Delsarte–Yudin bounds for 25 pure states on ℂP² with the flat-topped repulsion exp(−(r/0.6)³)

N = 25 pure states of a system with 3 levels act as classical particles. Unit vectors x and y have the distance r = √(1 − |⟨x,y⟩|²). The energy E sums exp(−(r/0.6)³) over all 300 pairs, and E₀ is its minimum. Particles may coincide.

Bounds are rounded outwards (lower ones down, upper ones up). Gaps and the slack on the trial come from the printed bounds, and shares of the slack are rounded so that they add up.

Write exp(−(r/0.6)³) as f(t), with t = |⟨x,y⟩|². The zonal polynomials of ℂP² are P₁ = (3t − 1)/2, P₂ = (10t² − 8t + 1)/3, P₃ = (35t³ − 45t² + 15t − 1)/4, P₄ = (126t⁴ − 224t³ + 126t² − 24t + 1)/5, P₅ = (462t⁵ − 1050t⁴ + 840t³ − 280t² + 35t − 1)/6, … By the addition theorem, each structure factor S_k = 1 + (2/25) Σ_pairs P_k(t) is a sum of squares. For h = Σ c_k P_k,
E = 312.5 c₀ − 12.5 h(1) + Σ_pairs (f − h) + 12.5 Σ_(k≥1) c_k S_k,
so E₀ ≥ 312.5 c₀ − 12.5 h(1) if h ≤ f and c₁, c₂, … ≥ 0. Numerically f = 0.151 + 0.505 P₁ + 0.412 P₂ + 0.0780 P₃ − 0.0678 P₄ − 0.0517 P₅ − 0.0169 P₆ + … The negative P₄ term rules out h = f.

Linear programs find h, and interval arithmetic proves h ≤ f. The dual optimum (uncertified) gives a particle w partners at each contact point t, and its first negative S_k shows the least degree worth trying next.
degree | t (w) with w ≥ 0.01 | f(t) | lower bound | next S_k ≤ −0.002 (k ≤ 20) | seconds
1 | 0.306 (24) | 0.069 | 20.5 | S₂ = −3.1 | 0.05
2 | 0 (7), 0.432 (17) | 0.01, 0.138 | 30.08 | S₃ = −1.2 | 0.05
3 | 0 (6.3), 0.4 (17.4), 1 (0.39) | 0.01, 0.116, 1 | 30.860 | S₅ = −0.20 | 0.06
5 | 0.006 (6.5), 0.403 (17.2), 1 (0.37) | 0.01, 0.118, 1 | 30.895 | – | 0.06

The best of 300 descents puts the particles on 21 sites, to within r = 0.02: 4 sites holding 2 and 17 sites holding 1. Between sites t runs from 0 to 0.556. Its S_k start 0.014, 0.011, 0.33, 3.1, 0.54, 1.3. Its verified energy gives 30.895 ≤ E₀ ≤ 31.822. Random positions average 45.39, so the correlation energy (the amount that the upper bound saves) is 13.57. Relative to the correlation energy, the gap is 83% at degree 1, 13% at 2, 7.1% at 3 and 6.8% at 5.

A short certificate is exactly
h = 0.1387 + 0.458 P₁ + 0.344 P₂ + 0.059 P₃,
with h ≤ f proved on 19 subintervals. It has h(1) = 0.9997 against f(1) = 1, so E₀ ≥ 30.847. Its slack on the trial is 0.975. From unrounded values, the S_k supply 38.5% of that, including S₁ (8.5%), S₂ (4.9%) and S₃ (25.1%). The table shares out the rest, assigning the trial's pairs to the nearest local minimum of f − h.
t | P₁, P₂, P₃ | f | h | pairs | share of slack
0 | −0.5, 0.333, −0.25 | 0.0098 | 0.0096 | 96 | 22.8%
0.399 | 0.099, −0.2, 0.011 | 0.1157 | 0.1157 | 200 | 38.6%
1 | 1, 1, 1 | 1.0000 | 0.9997 | 4 | 0.1%

The same h gives E₀ ≥ 0.06935N² − 0.49985N for every N.
N | lower | trial's sites × occupancy | upper
23 | 25.189 | 23×1 | 26.031
24 | 27.949 | 2×2 + 20×1 | 28.911
25 | 30.847 | 4×2 + 17×1 | 31.822
26 | 33.88 | 5×2 + 16×1 | 34.97
27 | 37.06 | 5×2 + 17×1 | 38.41

Must particles come close? If all pairs have r ≥ r₀, h ≤ f is only needed there, and degree 20 gives E ≥ 31.255 for r₀ = 0.2, E ≥ 31.564 for r₀ = 0.3 and E ≥ 31.853 for r₀ = 0.4. The last exceeds the upper bound, so every ground state has a pair with r < 0.4.